# A lower bound that keeps the on-site repulsion, by freezing one spin at a time: the out-of-plane π electrons of ketene with its C1–C2–O angle at 85°

Ketene (C₂H₂O, SMILES C=C=O, with its heavy atoms numbered from the left), with its C1–C2–O angle set to 85°. Bond lengths in Å: C1–C2 1.29. We keep 4 electrons in 3 atom-centred combinations of RHF/6-31G orbitals, and freeze the other 18. They are 1 = p(C1), 2 = p(C2), 3 = p(O). Only the Coulomb integrals (pp|qq) are kept, and the mean field of the others is included in h.

H = Σ h_pq E_pq + ½ Σ (pq|rs) (E_pq E_rs − δ_qr E_ps), where E_pq = a†_p↑ a_q↑ + a†_p↓ a_q↓. It is defined by these rounded integrals, in units of 10 millihartree, with h_pq = h_qp and (pq|rs) = (qp|rs) = (rs|pq). Any others are zero.
h11 = −137, h22 = −148, h33 = −207, h12 = −15, h13 = −4, h23 = −18
(11|11) = 61, (11|22) = 34, (11|33) = 28, (22|22) = 66, (22|33) = 37, (33|33) = 84

Proved bounds are rounded outwards, gaps and percentages come from the printed bounds, and a number after “at most” is rounded up. Means, estimates and other approximate numbers below are rounded one at a time, so a list of them can miss its exact total in the last digit, and one that shows as zero may just be small.

The aim is to bound the lowest energy E of 4 electrons from below, by an argument whose matrices have only one row for each orbital. Write n1 = E_11, T12 = E_12 + E_21 and so on, and |A|² = A†A.

## A trial state

For an upper bound use a Gutzwiller state ψ. Start from the determinant with these molecular orbitals, given as unnormalized combinations of orbitals 1 to 3:
two electrons in each of (−2, 3, 25) and (50, 22, 1)
Expand it in occupations of the original orbitals, and multiply each term by g_p for every doubly occupied p, with g = (0.4, 1, 0.6).
Summing exactly over its 9 determinants gives, for the occupations and the main hops,
⟨n1⟩ ≈ 1.23, ⟨n2⟩ ≈ 0.84, ⟨n3⟩ ≈ 1.92, ⟨T12⟩ ≈ 1.73, ⟨T23⟩ ≈ 0.59
The one-electron part of H has the mean −726.74 and the repulsion 251.85, both rounded up, so E ≤ −474.89.

## Dropping the fluctuations

Measure the charges from round values near their means, δn = n − (1.2, 0.9, 1.9), and let W = ½ Σ (pp|qq) δn_p δn_q, summed over all p and q. Then
H − W = −386.1 − 10.5 n1 − 10.5 n2 − 22.5 n3 − 15 T12 − 4 T13 − 18 T23
Call the matrix of this one-electron operator F. Its eigenvalues, rounded down and checked exactly, are −40.65, −11.44 and 8.58. The Coulomb matrix (pp|qq) is positive definite, so dropping W and filling the lowest levels gives Onsager's bound, E ≥ −386.1 − 2·40.65 − 2·11.44 = −490.28.

That is about 15.39 below the upper bound, and ⟨W⟩ in ψ accounts for 11.06 of it, because hopping keeps the charges fluctuating:
⟨δn1²⟩ ≈ 0.30, ⟨δn2²⟩ ≈ 0.33, ⟨δn3²⟩ ≈ 0.07

## How much on-site repulsion can be kept

The next argument can handle on-site terms ½ u_p δn_p², so take as much of them out of W as leaves the rest a sum of squares. Then Σ u_p c_p² can't exceed Σ (pp|qq) c_p c_q for any charges c that add up to zero. The tightest limits from moving one charge between two orbitals, along with the tightest for each orbital, are
u1 + u2 ≤ 59, u2 + u3 ≤ 76
W is smallest on a pattern of charges near c = (−3, 4, −1), which gives the limit 9 u1 + 16 u2 + u3 ≤ 745.
Each unit of u_p gains about ½ ⟨δn_p²⟩, and the estimates here use unrounded values. Equal values can go up to about 28.6, for an estimated gain of 10.0. By this estimate, it is better to spend where the fluctuation is largest for its coefficient in these limits. Within the limits from every possible c, we maximize a weighted sum of the √(u_p + ū), where ū is the limit for equal values. We try weighting by the fluctuations, and then by how fast each u_p raises the next argument's bound, and keep the u with the higher bound. Tuning numerically gives
u = (35, 22, 52), with an estimated gain of 10.7.
The δn add up to zero, so eliminate δn3 from W′ = W − ½ Σ u_p δn_p² and complete the square in each of the others in turn. The weights are about 1.0 and 0.75, both positive, so W′ ≥ 0, and dropping it leaves a Hubbard model.

## Freezing one spin at a time

Let z_p = n_p − 1 and s_pσ = 2 a†_pσ a_pσ − 1, which is ±1. Then ½ u_p z_p² = Δ_p (1 + s_p↑ s_p↓), with Δ = u/4. Following Langer and Mattis, give half of this interaction to each spin. The up electrons then move in a potential ±Δ_p that the down electrons set:
K↑ = Σ M_pq (a†_p↑ a_q↑ − ½ δ_pq), with M_pq = f_pq + δ_pq Δ_p s_p↓,
and likewise for K↓. Off the diagonal, f = F. On it, f_pp = F_pp − u_p z̄_p − μ − v_p, where z̄ = z − δn is roughly the mean of z, and μ is a chemical potential, which is tuned, and usually puts zero between the filled and empty eigenvalues of f, or near a half-filled one. The terms v_p z_p are held back to cancel ones that the squares will produce, so v is adjusted to match those, both before and after the squares are rounded. Take
Δ = (8.75, 5.5, 13)
z̄ = (0.2, −0.1, 0.9)
μ = −5
v = (−2.8, 1.2, −11.5)
Then f has the diagonal (−9.7, −4.5, −52.8). The constant gains tr F + Σ Δ + ½ Σ u z̄² + μ Σ z, and becomes −386.1 − 43.5 + 27.25 + 21.87 − 5 = −385.48. So
H ≥ K↑ + K↓ − 385.48 − 2.8 z1 + 1.2 z2 − 11.5 z3

For two vectors χ and φ, let C = Σ χ_p a_p↑ and B = Σ (Mφ)_p a_p↑. The s_p↓ commute with every a_q↑, so B†B + BB† is just |Mφ|², and the terms with six fermion operators cancel between these two squares:
|wC + B|² + |wC† − B†|² = w² |χ|² + |Mφ|² + w ([C†, B] + [B†, C])
If the χ and φ run over dual bases, the commutators add up to 4K↑. Since s² = 1, |Mφ|² = φ·Qφ + 2 Σ Δ_p φ_p (fφ)_p s_p↓, where Q = f² + Δ². So, dividing by 4w and adding the two spins,
K↑ + K↓ ≥ −Σ (w |χ|² + φ·Qφ/w)/2 − Σ r_p z_p, with r_p = Δ_p Σ φ_p (fφ)_p/w,
where the unlabelled sums run over the basis, and each member has its own w > 0. Call the first sum the cost. The lower triangle of Q, rounded, is
1: 412
2: 285, 600
3: 520, 1091, 3297

## Choosing the basis

The simplest choice makes χ = φ each orbital in turn, with w = √Q_pp. The cost is then about 20.3 + 24.5 + 57.4 = 102.2, which would give about −487.7 if the terms in z still cancelled. That wastes the off-diagonal part of Q. Replacing the basis vector φ⁽ᵏ⁾ by φ⁽ᵏ⁾ − x φ⁽ʲ⁾, and χ⁽ʲ⁾ by χ⁽ʲ⁾ + x χ⁽ᵏ⁾, keeps the bases dual. To second order it is best at x = Q_jk/(w_j (w_j + w_k)), where it gains Q_jk²/(2 w_j w_k (w_j + w_k)). These are the pairs with a Q_jk that is not rounded to zero, or the twelve largest if there are more, worked out from the unrounded Q.

| j, k | x | estimated gain |
| --- | --- | --- |
| 1, 2 | 0.31 | 1.83 |
| 1, 3 | 0.33 | 1.49 |
| 2, 3 | 0.54 | 5.17 |

No basis can bring the cost below the trace of √Q, which is about 93.2. That is reached when Σ w χχᵀ = √Q, so take the χ from completing squares in √Q, which to first order gives the x above. We choose the basis before the last adjustment of v, and so with a Q slightly different from the one shown. The dual vectors φ form a triangular matrix. Round it to one decimal, move entries below its diagonal by 0.1 where that lowers the cost, and drop those that gain almost nothing. The χ are then the exact duals of the φ, and are shown rounded. Each w is near √(φ·Qφ/|χ|²), and each cost (w |χ|² + φ·Qφ/w)/2 is rounded up.

| φ | χ | φ·Qφ | w | cost |
| --- | --- | --- | --- | --- |
| (1, 0, 0) | (1, 0.3, 0.31) | 411.7 | 19 | 22.11 |
| (−0.3, 1, 0) | (0, 1, 0.7) | 465.5 | 18 | 26.35 |
| (−0.1, −0.7, 1) | (0, 0, 1) | 2003 | 45 | 44.76 |

They give r ≈ (−2.85, 1.14, −11.50). Since |z_p| ≤ 1, what is left of Σ (v_p − r_p) z_p is at least −0.11. Hence
E ≥ −385.48 − 22.11 − 26.35 − 44.76 − 0.11 = −478.81
which closes 75% of the gap between Onsager's bound and the upper bound.

## Where the slack is

The lower bound is at most 3.92 below the upper bound. Evaluating each nonnegative part in ψ shows where that slack lies.

| part | slack |
| --- | --- |
| W′, the repulsion that was dropped | 0.35 |
| the squares of the first row | 0.72 |
| the squares of the second row | 0.15 |
| the squares of the third row | 2.55 |
| rounding, and the leftover terms in z | 0.14 |
| rounding of the total and of the rows above | 0.01 |

## Result

So −478.81 ≤ E ≤ −474.89 is proved for this Hamiltonian. The window is 3.92 wide (about 39 millihartree). Diagonalizing in floating point gives E ≈ −474.94, which isn't part of the proof.

# The same method for the out-of-plane π electrons of ketene with its C1–C2–O angle at 125°

Ketene (C₂H₂O, SMILES C=C=O, with its heavy atoms numbered from the left), with its C1–C2–O angle set to 125°. Bond lengths in Å: C1–C2 1.29. We keep 4 electrons in 3 atom-centred combinations of RHF/6-31G orbitals, and freeze the other 18. They are 1 = p(C1), 2 = p(C2), 3 = p(O). Only the Coulomb integrals (pp|qq) are kept, and the mean field of the others is included in h.

H = Σ h_pq E_pq + ½ Σ (pq|rs) (E_pq E_rs − δ_qr E_ps), where E_pq = a†_p↑ a_q↑ + a†_p↓ a_q↓. It is defined by these rounded integrals, in units of 10 millihartree, with h_pq = h_qp and (pq|rs) = (qp|rs) = (rs|pq). Any others are zero.
h11 = −125, h22 = −153, h33 = −188, h12 = −16, h13 = 2, h23 = −19
(11|11) = 60, (11|22) = 34, (11|33) = 23, (22|22) = 66, (22|33) = 38, (33|33) = 83

The aim is to bound the lowest energy E of 4 electrons from below, by an argument whose matrices have only one row for each orbital.

## A trial state

For an upper bound use a Gutzwiller state ψ. Start from the determinant with these molecular orbitals, given as unnormalized combinations of orbitals 1 to 3:
two electrons in each of (−1, 1, 5) and (5, 3, 0)
Expand it in occupations of the original orbitals, and multiply each term by g_p for every doubly occupied p, with g = (0.5, 0.9, 0.6).
Summing exactly over its 9 determinants gives, for the occupations and the main hops,
⟨n1⟩ ≈ 1.21, ⟨n2⟩ ≈ 1.02, ⟨n3⟩ ≈ 1.77, ⟨T12⟩ ≈ 1.64, ⟨T23⟩ ≈ 0.94
The one-electron part of H has the mean −685.806 and the repulsion 239.583, both rounded up, so E ≤ −446.22.

## Dropping the fluctuations

Measure the charges from round values near their means, δn = n − (1.2, 1, 1.8), and let W = ½ Σ (pp|qq) δn_p δn_q, summed over all p and q. Then
H − W = −369.54 − 7.6 n1 − 10.8 n2 − 14.5 n3 − 16 T12 + 2 T13 − 19 T23
Its eigenvalues, rounded down and checked exactly, are −35.38, −12.4 and 14.87. The Coulomb matrix (pp|qq) is positive definite, so dropping W and filling the lowest levels gives Onsager's bound, E ≥ −369.54 − 2·35.38 − 2·12.4 = −465.1.

That is about 18.88 below the upper bound, and ⟨W⟩ in ψ accounts for 14.97 of it, because hopping keeps the charges fluctuating:
⟨δn1²⟩ ≈ 0.32, ⟨δn2²⟩ ≈ 0.38, ⟨δn3²⟩ ≈ 0.19

## How much on-site repulsion can be kept

The next argument can handle on-site terms ½ u_p δn_p², so take as much of them out of W as leaves the rest a sum of squares. Then Σ u_p c_p² can't exceed Σ (pp|qq) c_p c_q for any charges c that add up to zero. The tightest limits from moving one charge between two orbitals, along with the tightest for each orbital, are
u1 + u2 ≤ 58, u2 + u3 ≤ 73
W is smallest on a pattern of charges near c = (−2, 3, −1), which gives the limit 4 u1 + 9 u2 + u3 ≤ 373.
Equal values can go up to about 26.6, for an estimated gain of 11.8. Tuning numerically gives
u = (40, 16, 55), with an estimated gain of 14.5.
The δn add up to zero, so eliminate δn3 from W′ = W − ½ Σ u_p δn_p² and complete the square in each of the others in turn. The weights are about 1.0 and 0.75, both positive, so W′ ≥ 0, and dropping it leaves a Hubbard model.

## Freezing one spin at a time

Take
Δ = (10, 4, 13.75)
z̄ = (0.2, 0, 0.8)
μ = −3
v = (−2.8, 0.3, −11.2)
Then f has the diagonal (−9.8, −8.1, −44.3). The constant gains tr F + Σ Δ + ½ Σ u z̄² + μ Σ z, and becomes −369.54 − 32.9 + 27.75 + 18.4 − 3 = −359.29. So
H ≥ K↑ + K↓ − 359.29 − 2.8 z1 + 0.3 z2 − 11.2 z3

The lower triangle of Q, rounded, is
1: 456
2: 248, 699
3: 196, 964, 2517

## Choosing the basis

The simplest choice makes χ = φ each orbital in turn, with w = √Q_pp. The cost is then about 21.4 + 26.4 + 50.2 = 98.0, which would give about −457.3 if the terms in z still cancelled. That wastes the off-diagonal part of Q. These are the pairs with a Q_jk that is not rounded to zero, or the twelve largest if there are more, worked out from the unrounded Q.

| j, k | x | estimated gain |
| --- | --- | --- |
| 1, 2 | 0.24 | 1.14 |
| 1, 3 | 0.13 | 0.25 |
| 2, 3 | 0.48 | 4.57 |

No basis can bring the cost below the trace of √Q, which is about 91.0. That is reached when Σ w χχᵀ = √Q, so take the χ from completing squares in √Q, which to first order gives the x above.

| φ | χ | φ·Qφ | w | cost |
| --- | --- | --- | --- | --- |
| (1, 0, 0) | (1, 0.3, 0.08) | 456 | 20 | 22.37 |
| (−0.3, 1, 0) | (0, 1, 0.6) | 590.6 | 21 | 28.35 |
| (0.1, −0.6, 1) | (0, 0, 1) | 1626 | 40 | 40.33 |

They give r ≈ (−2.77, 0.32, −11.24). Since |z_p| ≤ 1, what is left of Σ (v_p − r_p) z_p is at least −0.09. Hence
E ≥ −359.29 − 22.37 − 28.35 − 40.33 − 0.09 = −450.43
which closes 78% of the gap between Onsager's bound and the upper bound.

## Where the slack is

The lower bound is at most 4.21 below the upper bound.

| part | slack |
| --- | --- |
| W′, the repulsion that was dropped | 0.44 |
| the squares of the first row | 0.84 |
| the squares of the second row | 0.51 |
| the squares of the third row | 2.28 |
| rounding, and the leftover terms in z | 0.14 |

## Result

So −450.43 ≤ E ≤ −446.22 is proved for this Hamiltonian. The window is 4.21 wide (about 42 millihartree). Diagonalizing in floating point gives E ≈ −446.32, which isn't part of the proof.

# The same method for two C–C π bonds and one C–H σ bond of cis-hex-3-ene-1,5-diyne with its C6–H10 bond stretched to 1.20 Å

cis-hex-3-ene-1,5-diyne (C₆H₄, SMILES C#C/C=C\C#C, with its heavy atoms numbered from the left), with its C6–H10 bond stretched from 1.05 to 1.20 Å. Bond lengths in Å: C3–C4 1.34. We keep 6 electrons in 6 atom-centred combinations of RHF/6-31G orbitals, and freeze the other 34. They are 1 = sp(C6→H10), 2 = s(H10), 3 = p(C3), 4 = p(C4), 5 = p(C5), 6 = p(C6). Only the Coulomb integrals (pp|qq) and the larger exchange integrals (pq|pq) are kept, and the mean field of the others is included in h.

H = Σ h_pq E_pq + ½ Σ (pq|rs) (E_pq E_rs − δ_qr E_ps), where E_pq = a†_p↑ a_q↑ + a†_p↓ a_q↓. It is defined by these rounded integrals, in millihartree, with h_pq = h_qp and (pq|rs) = (qp|rs) = (rs|pq). Any others are zero.
h11 = −2262, h22 = −1678, h33 = −1312, h44 = −1531, h55 = −1779, h66 = −2021, h12 = −353, h34 = −161, h35 = 15, h36 = 3, h45 = −146, h46 = 30, h56 = −187
(11|11) = 808, (11|22) = 478, (11|33) = 134, (11|44) = 173, (11|55) = 312, (11|66) = 619, (22|22) = 807, (22|33) = 108, (22|44) = 132, (22|55) = 204, (22|66) = 361, (33|33) = 608, (33|44) = 330, (33|55) = 205, (33|66) = 143, (44|44) = 614, (44|55) = 322, (44|66) = 189, (55|55) = 653, (55|66) = 354, (66|66) = 625
(16|16) = 82

The aim is to bound the lowest energy E of 6 electrons from below, by an argument whose matrices have only one row for each orbital.

## A trial state

For an upper bound use a Gutzwiller state ψ. Start from the determinant with these molecular orbitals, given as unnormalized combinations of orbitals 1 to 6:
two electrons in each of (5, 4, 0, 0, 0, 0), (0, 0, 20, 14, 3, −2) and (0, 0, −2, 3, 15, 20)
Expand it in occupations of the original orbitals, and multiply each term by g_p for every doubly occupied p, with g = (0.8, 0.8, 0.45, 0.9, 0.95, 0.5).
Summing exactly over its 144 determinants gives, for the occupations and the main hops,
⟨n1⟩ ≈ 1.17, ⟨n2⟩ ≈ 0.83, ⟨n3⟩ ≈ 1.01, ⟨n4⟩ ≈ 0.98, ⟨n5⟩ ≈ 1.02, ⟨n6⟩ ≈ 0.99, ⟨T12⟩ ≈ 1.92, ⟨T16⟩ ≈ 0.00, ⟨T34⟩ ≈ 1.73, ⟨T45⟩ ≈ 0.59, ⟨T56⟩ ≈ 1.79
The one-electron part of H has the mean −12062.7 and the repulsion 4414.9, both rounded up, so E ≤ −7647.8.

## Dropping the fluctuations

Measure the charges from round values near their means, δn = n − (1.2, 0.8, 1, 1, 1, 1), and let W = ½ Σ (pp|qq) δn_p δn_q, summed over all p and q. Each exchange integral contributes ½ (pq|pq)(T_pq² − n_p − n_q) to H. Centre its square in the same way, and let
X = 41 T16²
Then
H − W − X = −6221.48 − 117 n1 − 57.3 n2 − 82.8 n3 − 69.8 n4 − 33.9 n5 − 31.9 n6 − 353 T12 − 161 T34 + 15 T35 + 3 T36 − 146 T45 + 30 T46 − 187 T56
Its eigenvalues, rounded down and checked exactly, are −441.5, −294.7, −193.4, 34.9, 234.7 and 267.1. The Coulomb matrix (pp|qq) is positive definite, so dropping W and X and filling the lowest levels gives Onsager's bound, E ≥ −6221.48 − 2·441.5 − 2·294.7 − 2·193.4 = −8080.68.

That is about 432.9 below the upper bound, and ⟨W⟩ in ψ accounts for 315.9 of it, because hopping keeps the charges fluctuating:
⟨δn1²⟩ ≈ 0.38, ⟨δn2²⟩ ≈ 0.38, ⟨δn3²⟩ ≈ 0.29, ⟨δn4²⟩ ≈ 0.32, ⟨δn5²⟩ ≈ 0.35, ⟨δn6²⟩ ≈ 0.32

## How much on-site repulsion can be kept

The next argument can handle on-site terms ½ u_p δn_p², so take as much of them out of W as leaves the rest a sum of squares. Then Σ u_p c_p² can't exceed Σ (pp|qq) c_p c_q for any charges c that add up to zero. The tightest limits from moving one charge between two orbitals, along with the tightest for each orbital, are
u1 + u2 ≤ 659, u1 + u6 ≤ 195, u3 + u4 ≤ 562, u4 + u5 ≤ 623, u5 + u6 ≤ 570
W is smallest on a pattern of charges near c = (−3, 0, 0, 0, −1, 4), which gives the limit 9 u1 + u5 + 16 u6 ≤ 2109.
Equal values can go up to about 78, for an estimated gain of 80. Tuning numerically gives
u = (52, 468, 304, 172, 248, 32), with an estimated gain of 220.
With these values, the rest of W is smallest on a pattern of charges near c = (1, −1, 1, −1, 1, −1), which gives the limit u1 + u2 + u3 + u4 + u5 + u6 ≤ 1319.
The δn add up to zero, so eliminate δn6 from W′ = W − ½ Σ u_p δn_p² and complete the square in each of the others in turn. The weights are about 56, 68, 112, 42 and 8.1, all positive, so W′ ≥ 0, and dropping it leaves a Hubbard model.

## Freezing one spin at a time

Take
Δ = (13, 117, 76, 43, 62, 8)
z̄ = (0.2, −0.2, 0, 0, 0, 0)
μ = −77
v = (−3.4, 18.3, 0.2, 0.2, 1.1, 1.1)
Then f has the diagonal (−47, 95, −6, 7, 42, 44). The constant gains tr F + Σ Δ + ½ Σ u z̄² + μ Σ z, and becomes −6221.48 − 392.7 + 319 + 10.4 = −6284.78. So
H ≥ K↑ + K↓ − 6284.78 − 3.4 z1 + 18.3 z2 + 0.2 z3 + 0.2 z4 + 1.1 z5 + 1.1 z6

The lower triangle of Q, rounded, is
1: 126987
2: −16944, 147323
3: 0, 0, 31967
4: 0, 0, −2261, 50035
5: 0, 0, 23485, −15179, 62118
6: 0, 0, −7521, 28349, −20417, 37878

## Choosing the basis

The simplest choice makes χ = φ each orbital in turn, with w = √Q_pp. The cost is then about 356 + 384 + 179 + 224 + 249 + 195 = 1587, which would give about −7872 if the terms in z still cancelled. That wastes the off-diagonal part of Q. These are the pairs with a Q_jk that is not rounded to zero, or the twelve largest if there are more, worked out from the unrounded Q.

| j, k | x | estimated gain |
| --- | --- | --- |
| 1, 2 | −0.06 | 1.4 |
| 3, 4 | −0.03 | 0.2 |
| 3, 5 | 0.31 | 14.5 |
| 3, 6 | −0.11 | 2.2 |
| 4, 5 | −0.14 | 4.4 |
| 4, 6 | 0.30 | 22.1 |
| 5, 6 | −0.18 | 9.7 |

No basis can bring the cost below the trace of √Q, which is about 1532. That is reached when Σ w χχᵀ = √Q, so take the χ from completing squares in √Q, which to first order gives the x above.

| φ | χ | φ·Qφ | w | cost |
| --- | --- | --- | --- | --- |
| (1, 0, 0, 0, 0, 0) | (1, −0.1, 0, 0, 0, 0) | 126987 | 355 | 358.2 |
| (0.1, 1, 0, 0, 0, 0) | (0, 1, 0, 0, 0, 0) | 145204 | 381 | 381.1 |
| (0, 0, 1, 0, 0, 0) | (0, 0, 1, 0, 0.3, −0.13) | 31967 | 170 | 188.2 |
| (0, 0, 0, 1, 0, 0) | (0, 0, 0, 1, −0.1, 0.31) | 50035 | 213 | 235.3 |
| (0, 0, −0.3, 0.1, 1, 0) | (0, 0, 0, 0, 1, −0.1) | 48504 | 219 | 221.4 |
| (0, 0, 0.1, −0.3, 0.1, 1) | (0, 0, 0, 0, 0, 1) | 22241 | 149 | 149.2 |

They give r ≈ (−2.94, 18.33, −0.09, −0.25, 0.76, 0.89). Since |z_p| ≤ 1, what is left of Σ (v_p − r_p) z_p is at least −1.8. Hence
E ≥ −6284.78 − 358.2 − 381.1 − 188.2 − 235.3 − 221.4 − 149.2 − 1.8 = −7819.98
which closes 60% of the gap between Onsager's bound and the upper bound.

## Where the slack is

The lower bound is at most 172.2 below the upper bound.

| part | slack |
| --- | --- |
| W′, the repulsion that was dropped | 95.8 |
| X, the exchange squares | 41.0 |
| the squares of the first row | 6.0 |
| the squares of the second row | 3.2 |
| the squares of the third row | 0.5 |
| the squares of the fourth row | 7.6 |
| the squares of the fifth row | 7.0 |
| the squares of the sixth row | 8.9 |
| rounding, and the leftover terms in z | 2.1 |
| rounding of the total and of the rows above | 0.1 |

## Result

So, rounding outwards, −7820.0 ≤ E ≤ −7647.8 is proved for this Hamiltonian. The window is 172.2 millihartree wide. Diagonalizing in floating point gives E ≈ −7653.9, which isn't part of the proof.